Choosing operators to bound an electron attachment energy: two Be–H σ bonds and one empty orbital of beryllium dihydride with its H2–Be–H3 angle at 115°

Beryllium dihydride (BeH₂, SMILES [BeH2]), with its H2–Be–H3 angle set to 115°. Bond lengths in Å: Be–H2, Be–H3 1.28. We keep 4 electrons in 5 localized RHF/def2-SVP orbitals, and freeze the other 2. Filled in the mean field: 1 = σ(Be–H2), 2 = σ(Be–H3). Empty: 3 = p(Be), 4 = σ*(Be–H2), 5 = σ*(Be–H3).

Let a_p and b_p remove an up and a down electron from orbital p, and E_pq = a_p†a_q + b_p†b_q. Then H = Σ h_pq E_pq + ½ Σ (pq|rs) (E_pq E_rs − δ_qr E_ps) is defined by these rounded integrals, with h_pq = h_qp and (pq|rs) = (qp|rs) = (rs|pq). Any others are set to zero. That can drop small repulsion integrals, apart from their mean field, which we add to h. With that and the rounding, this H is only a model of the active space. Energies are in millihartree.
h11 = −1556, h22 = −1556, h33 = −1139, h44 = −878, h55 = −878, h12 = −49, h14 = 60, h15 = −26, h24 = −26, h25 = 60, h45 = −26
(11|11) = 568, (11|22) = 268, (11|33) = 327, (11|44) = 511, (11|55) = 285, (22|22) = 568, (22|33) = 327, (22|44) = 285, (22|55) = 511, (33|33) = 365, (33|44) = 326, (33|55) = 326, (44|44) = 497, (44|55) = 295, (55|55) = 497
(12|12) = 4, (13|13) = 27, (14|14) = 121, (15|15) = 12, (23|23) = 27, (24|24) = 12, (25|25) = 121, (34|34) = 29, (35|35) = 29, (45|45) = 14
(11|14) = −109, (11|15) = −13, (11|24) = 22, (11|25) = 27, (11|45) = 13, (22|14) = 27, (22|15) = 22, (22|24) = −13, (22|25) = −109, (22|45) = 13, (33|12) = 6, (33|14) = 28, (33|15) = 5, (33|24) = 5, (33|25) = 28, (33|45) = 5, (44|12) = −2, (44|14) = −106, (44|15) = −11, (44|24) = 16, (44|25) = 25, (44|45) = 10, (55|12) = −2, (55|14) = 25, (55|15) = 16, (55|24) = −11, (55|25) = −106, (55|45) = 10
(12|14) = 5, (12|15) = 5, (12|24) = 5, (12|25) = 5, (12|45) = 4, (13|23) = 14, (13|34) = 25, (13|35) = 16, (14|15) = 4, (14|24) = −8, (14|25) = 3, (14|45) = −11, (15|24) = 4, (15|25) = −8, (15|45) = 9, (23|34) = 16, (23|35) = 25, (24|25) = 4, (24|45) = 9, (25|45) = −11, (34|35) = 17

Let E₁ be the lowest energy of this finite-basis H for 4 electrons with total spin 0 (sector 1), and E₂ that for 5 electrons with total spin 1/2 (sector 2), in the same orbitals. To bound E₂ − E₁ we need both energies from both sides. ⟨H⟩ is linear in the moments γ_pq = ⟨E_pq⟩ and Γ(pq|rs) = ⟨E_pq E_rs⟩ − δ_qr γ_ps, the spin-free one- and two-electron reduced density matrices (RDMs). As H is real, we can take the state to be real, with γ_pq = γ_qp and Γ(pq|rs) = Γ(rs|pq) = Γ(qp|sr). Minimizing ⟨H⟩ over all values of the moments that meet a chosen set of necessary conditions is a semidefinite program, and gives a lower bound (the variational 2-RDM method, or bootstrap).

Our operators are the excitations E_pq, the triplet excitations M_pq = √6 b_p†a_q, the singlet pairs S_pq = b_q a_p + b_p a_q, the triplet pairs T_pq = √6 a_q a_p, the hole pairs S† and T†, and c_p = √2 a_p and c†. The square roots only clear fractions. Averaging a state over all directions of its spin leaves γ and Γ unchanged, so we always do so, for trial states too. Then γ and Γ determine the averages of our operators' products. Normal ordering gives
⟨E_pq†E_rs⟩ = δ_pr γ_qs + Γ(qp|rs)
⟨M_pq†M_rs⟩ = 3δ_pr γ_qs − Γ(qp|rs) − 2Γ(qs|rp)
⟨S_pq†S_rs⟩ = Γ(pr|qs) + Γ(ps|qr)
For holes, add 2δ_pq w_rs + 2δ_rs w_pq − δ_ps w_rq − δ_rq w_ps to each Γ(pq|rs), where w = δ − γ.

The N-representability conditions that we impose are:
- Sum rules, two for the number of electrons and one for the total spin: in sector 1, Σ γ_pp = 4, Σ_r Γ(pq|rr) = 3γ_pq and Σ_r Γ(pr|rq) = 0, and in sector 2, Σ γ_pp = 5, Σ_r Γ(pq|rr) = 4γ_pq and Σ Γ(pq|qp) = −4.
- Box bounds: 0 ≤ γ_pp ≤ 2, 0 ≤ Γ(pp|qq) ≤ 4, and any other γ is within ±1 and Γ within ±2.
- ⟨A†A⟩ ≥ 0 for each single operator A above.
- The square O†O has ⟨O†O⟩ ≥ 0 for every real combination O of the operators in a chosen basis, so that their moment matrix ⟨A†B⟩ is positive semidefinite. It has a block for each type of operator, and the constant 1 counts as type E. Complete blocks give the P (S, T), Q (S†, T†) and G (E, M) conditions.

This H is small enough to diagonalize, so we do that first. To make a trial state for each sector, we take the main kets of its exact lowest state, and optimize and round their amplitudes. Each trial state, which we don't normalize, gives an upper bound. In its kets, pq creates the singlet pair a_p†b_q† + a_q†b_p†, pp creates a_p†b_p†, and a lone p creates a_p†.
ψ₁ = 200|11 22⟩ − 18|11 55⟩ − 18|22 44⟩ − 5|11 33⟩ − 5|22 33⟩ + 4|12 33⟩ − 2|12 44⟩ − 2|12 55⟩ + 2|44 55⟩ − |11 44⟩ − |22 55⟩
Its energy is U₁ ≈ −4048.079, and its correlation energy, counted from its first ket, is 24. The orbitals hold 1.98, 1.98, 0.00, 0.02 and 0.02 electrons.

ψ₂ = 100|11 22 3⟩ − 9|11 55 3⟩ − 9|22 44 3⟩ + 4|11 35 2⟩ + 4|22 34 1⟩ − |11 23 4⟩ − |12 44 3⟩ − |12 55 3⟩ − |13 22 5⟩
Its energy is U₂ ≈ −3935.988, and its correlation energy, counted from its first ket, is 27. The orbitals hold 1.98, 1.98, 1.00, 0.02 and 0.02 electrons. We also solve each sector with complete blocks beforehand, and use those bounds and the exact energies to decide when to stop.

Each sector's gap is its U minus its lower bound, a gain is a rise of that bound, and the window on E₂ − E₁ is the sum of the two gaps. We use one basis for both sectors. We start with the operators that come nearest to annihilating ψ₁:
Block E: all but the constant, E11, E22, E31, E32, E41, E42, E51 and E52
Block M: all but M31, M32, M41, M42, M51 and M52
Block S: all but S11, S12 and S22
Block S†: all but S33†, S34†, S35†, S44†, S45† and S55†
Block T: all but T12
Block T†: all but T34†, T35† and T45†
Block c: c3, c4, c5
Block c†: c1†, c2†
The bounds are then −4844 and −4737.

At each step we look for single operators or groups of up to three that would rule out either sector's minimizer, and shortlist them by cheap estimates that use the trial states. We try each candidate by solving both sectors again, and keep the one that narrows the window most per operator. Those that we show or work through are picked afterwards: the winner, the best for each sector alone, and a sample that favours the better ones. We give each with the lowest eigenvalue that its block would have at each sector's minimizer. It can gain only where that is negative. Choices are made before rounding, and ties or very near ties are broken arbitrarily. Gains, losses and computed bounds follow from the rounded gaps, so a very small gain or loss shows as zero. Moments, matrix entries, weights and other diagnostics are each rounded from unrounded values, so they can disagree in the last digits, or show as zero when small. Numbers are computed in floating point unless they are called proved. Proved bounds are rounded outwards, and their differences come from the printed numbers. By the minimizer we mean the optimal moments, taken near their analytic centre if they aren't unique.

The dual solution is a certificate: it writes ⟨H⟩ as the bound plus nonnegative terms, such as weighted squares. A term's slack is its value in ψ, so the slacks add up to the gap and show where the bound, or ψ, falls short. In a tight certificate, an operator's square can therefore have a large weight only if the operator nearly annihilates ψ. A certificate's split into squares isn't unique, so squares that we quote in different places can come from different splits.

Step 1. The gaps are 796 and 801. We try 19 candidates, and show 5.
The minimizer in sector 1 has Γ(14|15) = −2 (0.00 in ψ₁; coefficient 8 in ⟨H⟩, counting every term with this moment) and Γ(14|14) = −2 (−0.18 in ψ₁; coefficient 121 in ⟨H⟩). For A = M14, B = M15 and C = M41,
⟨A†A⟩ = 3γ44 − 2Γ(11|44) − Γ(14|41) = 0
⟨A†B⟩ = 3γ45 − 2Γ(11|45) − Γ(14|51) = 0, ⟨B†B⟩ = 3γ55 − 2Γ(11|55) − Γ(15|51) = 0
⟨A†C⟩ = −3Γ(14|14) = 6, ⟨B†C⟩ = −3Γ(14|15) = 6, ⟨C†C⟩ = 3γ11 − 2Γ(11|44) − Γ(14|41) = 6
So O = A + B − C has ⟨O†O⟩ = −18, against 4.9 in ψ₁.
add | eigenvalue in sector 1 | in sector 2 | gain in sector 1 | in sector 2
E52 | −3.1 | −3.1 | 282 | 274
M41 | −9.4 | −9.4 | 302 | 295
M42 | −9.4 | −9.4 | 90 | 89
S11 | −6.2 | −6.3 | 322 | 311
S11, S22 | −9.5 | −10 | 640 | 618
We keep S11, which takes a singlet pair from σ(Be–H2). To see why S44 and S11 go together, note that S44|22 44⟩ = S11|11 22⟩. These kets have amplitudes −18 and 200 in ψ₁, so they cancel in S44 + 0.09 S11. Its square averages to 0.00092 in ψ₁, against 0.033 for S44 alone. The new certificate in sector 1 has S11 in the square of S44 + 0.22 S33 + 0.12 S11 + 0.1 S55 + …, with weight 255, and its cross terms with S11 supply all of the coefficient 121 of Γ(14|14) in ⟨H⟩.

Step 2. The gaps are 474 and 490. We try 19 candidates, and show 5.
Sector 1. Slack in each block or other part of the certificate, leaving out any that rounds to zero: box bounds 459, E 1, M 8, S 3, S† 3.
Sector 1. Terms with most slack, taking at most one from each block: 121(2 + Γ(25|25)) has 220; 28(2 + Γ(13|23)) has 55; 27(2 + Γ(23|23)) has 53.
Sector 2. Slack by part: box bounds 462, E 4, M 4, S 12, S† 7, T 1.
Sector 2. Terms with most slack: 121(2 + Γ(25|25)) has 221; 28(2 + Γ(13|23)) has 56.
The minimizer in sector 2 has Γ(24|25) = −2 (0.00 in ψ₂; coefficient 8 in ⟨H⟩), Γ(25|25) = −2 (−0.18 in ψ₂; coefficient 121 in ⟨H⟩), Γ(22|22) = 1.95, Γ(44|55) = 0.02, Γ(45|54) = −0.01, Γ(45|55) = 0.00 and Γ(55|55) = 0.00. For O = S22 + S45 + S55,
⟨O†O⟩ = 2Γ(22|22) + [Γ(44|55) + Γ(45|54)] + 2Γ(55|55) + 4Γ(24|25) + 4Γ(25|25) + 4Γ(45|55) = 3.90 + 0.01 + 0.00 − 8.00 − 8.00 + 0.00 = −12.09, against 3.3 in ψ₂.
add | eigenvalue 1 | eigenvalue 2 | gain 1 | gain 2
E32 | −2.0 | −2.4 | 103 | 109
E52 | −3.1 | −3.1 | 278 | 268
S22 | −6.3 | −6.2 | 318 | 307
S44† | −4.0 | −4.1 | 56 | 61
S44†, S55† | −6.2 | −6.3 | 304 | 312
We keep S22, which takes a singlet pair from σ(Be–H3). Note that S55|11 55⟩ = S22|11 22⟩. These kets have amplitudes −18 and 200 in ψ₁, so they cancel in S55 + 0.09 S22. Its square averages to 0.00092 in ψ₁, against 0.033 for S55 alone. The new certificate in sector 1 has S22 in the square of S55 + 0.22 S33 + 0.13 S22 + 0.1 S44 + …, with weight 227, and its cross terms with S22 supply all of the coefficient 121 of Γ(25|25) in ⟨H⟩.

Step 3. The gaps are 156.2 and 182.9. We try 18 candidates, and show 6.
The minimizer in sector 2 has Γ(14|24) = 2 (0.02 in ψ₂; coefficient −16 in ⟨H⟩) and Γ(14|25) = −2 (0.00 in ψ₂; coefficient 6 in ⟨H⟩). For A = M24, B = M41 and C = M51,
⟨A†A⟩ = 3γ44 − 2Γ(22|44) − Γ(24|42) = 0.03
⟨A†B⟩ = −3Γ(14|24) = −6, ⟨B†B⟩ = 3γ11 − 2Γ(11|44) − Γ(14|41) = 5.82
⟨A†C⟩ = −2Γ(14|25) − Γ(15|24) = 6, ⟨B†C⟩ = −2Γ(11|45) − Γ(14|51) = 0.01, ⟨C†C⟩ = 3γ11 − 2Γ(11|55) − Γ(15|51) = 5.69
So O = A + 0.5B − 0.5C has ⟨O†O⟩ = −9.1, against 2.9 in ψ₂.
add | eigenvalue 1 | eigenvalue 2 | gain 1 | gain 2
E41, E51 | −3.1 | −3.2 | 87.6 | 87.5
E51 | −2.0 | −2.0 | 44.0 | 43.4
M41, M51 | −9.4 | −9.4 | 88.3 | 90.8
M42, M52 | −9.4 | −9.4 | 88.3 | 90.8
S12 | −7.1 | −7.1 | 142.5 | 141.3
S33† | −2.5 | −4.0 | 51.8 | 62.9
We keep S12, which takes a singlet pair from σ(Be–H2) and σ(Be–H3). The new certificate in sector 1 has S12 in the square of S33 − 0.57 S44 − 0.57 S55 + 0.12 S12 + …, with weight 58, and its cross terms with S12 supply all of the coefficient 28 of Γ(13|23) in ⟨H⟩.

Step 4. The gaps are 13.65 and 41.6. We try 18 candidates, and show 6.
Sector 2. Terms with most slack: the square of S44 + S55 + 0.8 S33 + 0.38 S14 + … with weight 41 has 13; 2.0(2 + Γ(15|24)) has 4.0; the square of S11† + S22† − 0.85 S14† − 0.85 S25† + … with weight 38 has 3.5.
The minimizer in sector 2 has Γ(11|11) = 1.882 (1.98 in ψ₂), Γ(14|14) = −0.32 (−0.18 in ψ₂; coefficient 121 in ⟨H⟩), γ11 = 1.940, γ44 = 0.06 and Γ(44|44) = 0.05. For O = S11† + 0.2 S44†,
⟨O†O⟩ = [4 − 4γ11 + 2Γ(11|11)] + 0.04[4 − 4γ44 + 2Γ(44|44)] + 0.8Γ(14|14) = 0.004 + 0.154 − 0.256 = −0.098, against 0.049 in ψ₂.
add | eigenvalue 1 | eigenvalue 2 | gain 1 | gain 2
E51 | −1.2 | −1.3 | 3.92 | 4.1
M41 | −0.63 | −0.65 | 4.07 | 5.7
M52 | −0.63 | −0.65 | 4.07 | 5.7
S44† | −0.043 | −0.11 | 2.85 | 9.6
T34†, T35† | 0.0070 | −0.038 | 0.00 | 0.7
T45† | −2.0 | −1.9 | 3.72 | 3.6
We keep S44†, which puts a singlet pair into σ*(Be–H2). Note that S11†|22 44 3⟩ = S44†|11 22 3⟩. These kets have amplitudes −9 and 100 in ψ₂, so they cancel in S11† + 0.09 S44†. Its square averages to 0.00037 in ψ₂, against 0.032 for S11† alone. The new certificate in sector 2 has S44† in the square of S11† − 0.56 S14† − 0.15 S12† + 0.13 S44† + …, with weight 102, and its cross terms with S44† supply 55 of the coefficient 121 of Γ(14|14) in ⟨H⟩.

Step 5. The gaps are 10.80 and 32.0. We try 16 candidates, and show 8.
Sector 2. The off-diagonal moments that lower the minimizer's energy most, relative to ψ₂, are Γ(15|24) = −2 (0.00 in ψ₂; coefficient 8 in ⟨H⟩), Γ(25|25) = −0.29 (−0.18 in ψ₂; coefficient 121 in ⟨H⟩), Γ(14|14) = −0.25 (−0.18 in ψ₂; coefficient 121 in ⟨H⟩) and Γ(13|13) = −0.27 (0.00 in ψ₂; coefficient 27 in ⟨H⟩).
The minimizer in sector 1 has Γ(22|22) = 1.94 (1.98 in ψ₁) and Γ(23|23) = −0.13 (−0.05 in ψ₁; coefficient 27 in ⟨H⟩). For A = S22†, B = S33† and C = S55†,
⟨A†A⟩ = 4 − 4γ22 + 2Γ(22|22) = 0.023
⟨A†B⟩ = 2Γ(23|23) = −0.26, ⟨B†B⟩ = 4 − 4γ33 + 2Γ(33|33) = 3.93
⟨A†C⟩ = 2Γ(25|25) = −0.44, ⟨B†C⟩ = 2Γ(35|35) = 0.03, ⟨C†C⟩ = 4 − 4γ55 + 2Γ(55|55) = 3.95
So O = A + 0.1B + 0.1C has ⟨O†O⟩ = −0.038, against 0.023 in ψ₁.
add | eigenvalue 1 | eigenvalue 2 | gain 1 | gain 2
E31 | −0.011 | −0.10 | 0.60 | 3.7
E32 | −0.010 | −0.085 | 0.43 | 3.3
M41, M52 | −1.0 | −1.1 | 5.30 | 6.0
M42 | −0.55 | −0.47 | 3.21 | 2.4
M52 | −0.65 | −0.72 | 4.42 | 5.5
S33† | −0.038 | −0.69 | 1.53 | 8.0
S33†, S55† | −0.067 | −0.70 | 4.09 | 16.0
T45† | −2.0 | −1.9 | 3.64 | 3.5
We keep S33† and S55†. Note that S22†|11 55 3⟩ = S55†|11 22 3⟩. These kets have amplitudes −9 and 100 in ψ₂, so they cancel in S22† + 0.09 S55†. Its square averages to 0.00037 in ψ₂, against 0.032 for S22† alone. The new certificate in sector 2 has S55† in the square of S22† − 0.6 S25† + 0.16 S11† + 0.13 S55† + …, with weight 109, and its cross terms with S55† supply 56 of the coefficient 121 of Γ(25|25) in ⟨H⟩.

Step 6. The gaps are 6.71 and 16.04. We try 17 candidates, and show 9.
The minimizer in sector 2 has Γ(15|24) = −2 (0.00 in ψ₂; coefficient 8 in ⟨H⟩), γ11 = 1.97, γ55 = 0.03, Γ(11|44) = 0.00, Γ(14|25) = 1.92, Γ(14|41) = 0.00, Γ(22|55) = 0.00 and Γ(25|52) = 0.00. For O = M25 − 0.3 M41,
⟨O†O⟩ = [3γ55 − 2Γ(22|55) − Γ(25|52)] + 0.09[3γ11 − 2Γ(11|44) − Γ(14|41)] + 0.6[Γ(14|25) + 2Γ(15|24)] = 0.09 + 0.53 − 1.25 = −0.63, against 0.59 in ψ₂.
add | eigenvalue 1 | eigenvalue 2 | gain 1 | gain 2
E31 | −0.0038 | −0.022 | 0.24 | 0.46
E32 | −0.0038 | −0.022 | 0.24 | 0.46
E42 | −1.2 | −1.2 | 3.70 | 3.76
E51 | −1.2 | −1.2 | 3.70 | 3.76
E52 | −1.1 | −1.2 | 3.68 | 3.83
M41 | −0.68 | −0.67 | 4.14 | 5.49
M41, M52 | −1.0 | −1.0 | 4.78 | 6.77
S45† | −0.0070 | −0.0015 | 0.19 | 0.09
T34†, T35† | 0.012 | −0.017 | 0.00 | 0.69
We keep M41, which moves an electron from σ(Be–H2) to σ*(Be–H2) and flips its spin. Note that M14|22 44 3⟩ = −M41|11 22 3⟩. These kets have amplitudes −9 and 100 in ψ₂, so they cancel in M14 − 0.09 M41. Its square averages to 0.0059 in ψ₂, against 0.053 for M14 alone. The new certificate in sector 2 has M41 in the square of M14 + 0.12 M25 + 0.11 M15 − 0.11 M41 + …, with weight 76, and its cross terms with M41 supply 4.0 of the coefficient 8 of Γ(15|24) in ⟨H⟩.

Step 7. The gaps are 2.574 and 10.55. We try 23 candidates, and show 7.
Sector 2. Slack by part: E 2.6, M 2.1, S 3.1, S† 1.1, T 0.4, T† 1.3.
Sector 2. Terms with most slack: the square of E23 + 0.8 E13 + 0.19 E53 + 0.15 E43 + … with weight 53 has 1.9; the square of S35 + 0.74 S34 + 0.2 S23 + 0.13 S13 with weight 58 has 1.7; the square of M14 + 0.27 M55 + 0.2 M25 + 0.15 M15 + … with weight 64 has 0.7.
The minimizer in sector 2 has Γ(23|35) = −0.14 (−0.05 in ψ₂; coefficient 50 in ⟨H⟩) and Γ(25|25) = −0.23 (−0.18 in ψ₂; coefficient 121 in ⟨H⟩). For A = M25, B = M33 and C = M52,
⟨A†A⟩ = 3γ55 − 2Γ(22|55) − Γ(25|52) = 0.081
⟨A†B⟩ = −2Γ(23|35) − Γ(25|33) = 0.31, ⟨B†B⟩ = 3γ33 − 3Γ(33|33) = 2.99
⟨A†C⟩ = −3Γ(25|25) = 0.69, ⟨B†C⟩ = −2Γ(23|35) − Γ(25|33) = 0.31, ⟨C†C⟩ = 3γ22 − 2Γ(22|55) − Γ(25|52) = 5.91
So O = A − 0.1B − 0.1C has ⟨O†O⟩ = −0.024, against 0.014 in ψ₂.
add | eigenvalue 1 | eigenvalue 2 | gain 1 | gain 2
E11 | 0 | −0.013 | 0.000 | 0.30
E22, E41, E52 | −0.049 | −0.027 | 0.224 | 0.33
M51 | −0.0038 | −0.00051 | 0.093 | 0.02
M52 | −0.046 | −0.031 | 0.647 | 1.28
S35† | 0 | −0.0081 | 0.000 | 0.09
S45† | −0.0023 | −0.0015 | 0.079 | 0.06
T35† | 0.011 | −0.012 | 0.000 | 0.28
We keep M52, which moves an electron from σ(Be–H3) to σ*(Be–H3) and flips its spin.

Step 8. The gaps are 1.927 and 9.27. We try 22 candidates, and show 8.
Sector 1. Slack by part: E 0.29, M 0.57, S 0.81, S† 0.20, T 0.06.
Sector 1. Terms with most slack: the square of S33 + 0.39 S45 − 0.22 S44 − 0.22 S55 + … with weight 62 has 0.46; the square of M14 + M25 − 0.63 M11 − 0.63 M22 + … with weight 14 has 0.27; the square of E43 + E53 + 0.67 E13 + 0.67 E23 + … with weight 24 has 0.27.
Sector 1. Off the diagonal, the energy is lowered most by Γ(11|14) = 0.005 (0.000 in ψ₁; coefficient −218 in ⟨H⟩), Γ(22|25) = 0.005 (0.000 in ψ₁; coefficient −218 in ⟨H⟩), Γ(13|23) = −0.08 (−0.04 in ψ₁; coefficient 28 in ⟨H⟩) and Γ(14|25) = −0.09 (0.00 in ψ₁; coefficient 6 in ⟨H⟩).
The minimizer in sector 2 has Γ(11|11) = 1.965 (1.977 in ψ₂) and Γ(22|22) = 1.965 (1.977 in ψ₂). For A = E11, B = E22 and C = E44,
⟨A†A⟩ = γ11 + Γ(11|11) = 3.9359
⟨A†B⟩ = Γ(11|22) = 3.9280, ⟨B†B⟩ = γ22 + Γ(22|22) = 3.9359
⟨A†C⟩ = Γ(11|44) = 0.0009, ⟨B†C⟩ = Γ(22|44) = 0.0348, ⟨C†C⟩ = γ44 + Γ(44|44) = 0.053
So O = A − B + 0.6C has ⟨O†O⟩ = −0.0058, against 0.041 in ψ₂.
add | eigenvalue 1 | eigenvalue 2 | gain 1 | gain 2
E11, E22 | −0.0022 | −0.013 | 0.057 | 1.63
E22 | −0.000001 | −0.0052 | 0.000 | 0.05
E31 | −0.0023 | −0.014 | 0.136 | 0.50
E32 | −0.0023 | −0.014 | 0.136 | 0.50
M51 | −0.0025 | −0.0041 | 0.102 | 0.13
T12 | −0.000060 | −0.0023 | 0.004 | 0.03
T34† | 0.0066 | −0.0090 | 0.000 | 0.14
T34†, T35† | 0.0066 | −0.017 | 0.000 | 0.38
We keep E11 and E22. The sum E11 + E44 counts the electrons in σ(Be–H2) and σ*(Be–H2) together, and that number fluctuates much less than its parts: its variance is 0.00078 in ψ₂, against 0.035 for E11 alone. The new certificate in sector 2 has E11 in the square of E11 − 0.94 E22 + 0.74 E44 − 0.15 E12 + …, with weight 71, and its cross terms with E11 supply −22 of the coefficient −98 of γ12 in ⟨H⟩.

Step 9. The gaps are 1.870 and 7.64. We try 18 candidates, and show 7.
Sector 2. Terms with most slack: the square of S34 + S35 + 0.19 S13 + 0.19 S23 with weight 33 has 1.1; the square of M14 + M25 + 0.41 M11 + 0.41 M22 + … with weight 53 has 1.1.
The minimizer in sector 2 has Γ(13|35) = −0.12 (−0.02 in ψ₂; coefficient 32 in ⟨H⟩) and Γ(11|33) = 1.966 (1.980 in ψ₂). For A = S13†, B = S35† and C = S34†,
⟨A†A⟩ = 2 − γ11 − γ33 + Γ(11|33) + Γ(13|31) = 0.007
⟨A†B⟩ = −γ15 + Γ(13|35) + Γ(15|33) = −0.113, ⟨B†B⟩ = 2 − γ33 − γ55 + Γ(33|55) + Γ(35|53) = 0.99
⟨A†C⟩ = −γ14 + Γ(13|34) + Γ(14|33) = −0.06, ⟨B†C⟩ = −γ45 + Γ(33|45) + Γ(34|53) = 0.01, ⟨C†C⟩ = 2 − γ33 − γ44 + Γ(33|44) + Γ(34|43) = 0.99
So O = A + 0.1B + 0.05C has ⟨O†O⟩ = −0.0091, against 0.014 in ψ₂.
add | eigenvalue 1 | eigenvalue 2 | gain 1 | gain 2
E41 | −0.010 | −0.0091 | 0.163 | 0.17
E41, E52 | −0.032 | −0.030 | 0.339 | 0.28
E42 | −0.000029 | −0.00034 | 0.001 | 0.03
M31, M32 | −0.010 | −0.0044 | 0.109 | 0.04
M42 | −0.0024 | −0.0060 | 0.090 | 0.22
S34†, S35† | 0 | −0.013 | 0.000 | 0.62
T12 | −0.00017 | 0 | 0.009 | 0.00
We keep E41, which moves an electron from σ(Be–H2) to σ*(Be–H2). The new certificate in sector 2 has E41 in the square of E14 − 0.24 E24 − 0.22 E12 + 0.11 E41 + …, with weight 74.

Step 10. The gaps are 1.707 and 7.47. We try 18 candidates, and show 9.
The minimizer in sector 2 has Γ(33|45) = 0.012 (0.001 in ψ₂; coefficient 10 in ⟨H⟩) and Γ(33|44) = 0.034 (0.020 in ψ₂). For A = M34, B = M35 and C = M32,
⟨A†A⟩ = 3γ44 − 2Γ(33|44) − Γ(34|43) = 0.0232
⟨A†B⟩ = 3γ45 − 2Γ(33|45) − Γ(34|53) = −0.0220, ⟨B†B⟩ = 3γ55 − 2Γ(33|55) − Γ(35|53) = 0.0242
⟨A†C⟩ = 3γ24 − Γ(23|34) − 2Γ(24|33) = 0.125, ⟨B†C⟩ = 3γ25 − Γ(23|35) − 2Γ(25|33) = 0.024, ⟨C†C⟩ = 3γ22 − 2Γ(22|33) − Γ(23|32) = 2.97
So O = A + 0.9B − 0.05C has ⟨O†O⟩ = −0.0040, against 0.048 in ψ₂.
add | eigenvalue 1 | eigenvalue 2 | gain 1 | gain 2
E31, E32 | −0.0050 | −0.018 | 0.239 | 1.09
E32 | −0.0016 | −0.0031 | 0.070 | 0.13
E42 | −0.00034 | −0.0010 | 0.034 | 0.08
E52 | −0.010 | −0.0035 | 0.176 | 0.11
M31, M32 | −0.0050 | −0.0059 | 0.056 | 0.07
M32 | 0 | −0.0023 | 0.000 | 0.01
M51 | −0.0019 | −0.0044 | 0.148 | 0.30
S34† | 0 | −0.0051 | 0.000 | 0.09
S45† | −0.0022 | −0.00048 | 0.088 | 0.01
We keep E31 and E32.

With 13 operators added, the gaps are 1.468 and 6.38. We stop here, because little is left to gain in this way. Complete blocks would leave 1.101 and 5.68.

The sum-of-squares certificate for the conditions that we chose, rounded to rational numbers and verified in exact arithmetic, proves E₁ ≥ −4049.547. These are some of its main squares:
weight | operator | slack
156 | S44 + 0.1 S11 + 0.09 S33 + 0.08 S45 + … | 0.03
148 | S55 + 0.09 S22 + 0.09 S33 + 0.09 S45 + … | 0.02
69 | S22† − 0.49 S25† + 0.09 S55† + 0.07 S12† + … | 0.07
62 | M25 + 0.35 M22 − 0.16 M15 − 0.1 M21 + … | 0.13
Since S44 takes an electron from the nearly empty σ*(Be–H2), it nearly annihilates ψ₁, and its square averages to only 0.033 there.

The sum-of-squares certificate for the conditions that we chose, rounded to rational numbers and verified in exact arithmetic, proves E₂ ≥ −3942.38. These are some of its main squares:
weight | operator | slack
121 | M25 + 0.2 M55 + 0.17 M22 + 0.17 M24 + … | 0.6
117 | M14 + 0.17 M15 + 0.14 M44 − 0.1 M41 + … | 0.4
55 | E11 − 0.94 E22 + 0.9 E44 − 0.82 E55 + … | 0.3
43 | S22† − 0.54 S12† + 0.22 S11† + 0.19 S24† + … | 0.2

With the trial states, we have proved −4049.55 ≤ E₁ ≤ −4048.07 and −3942.38 ≤ E₂ ≤ −3935.98, and so 105.69 ≤ E₂ − E₁ ≤ 113.57. In particular, sector 1 is the lower. This holds for this rounded H, and is not a bound for the real molecule. Our earlier diagonalization gave E₂ − E₁ ≈ 111.61.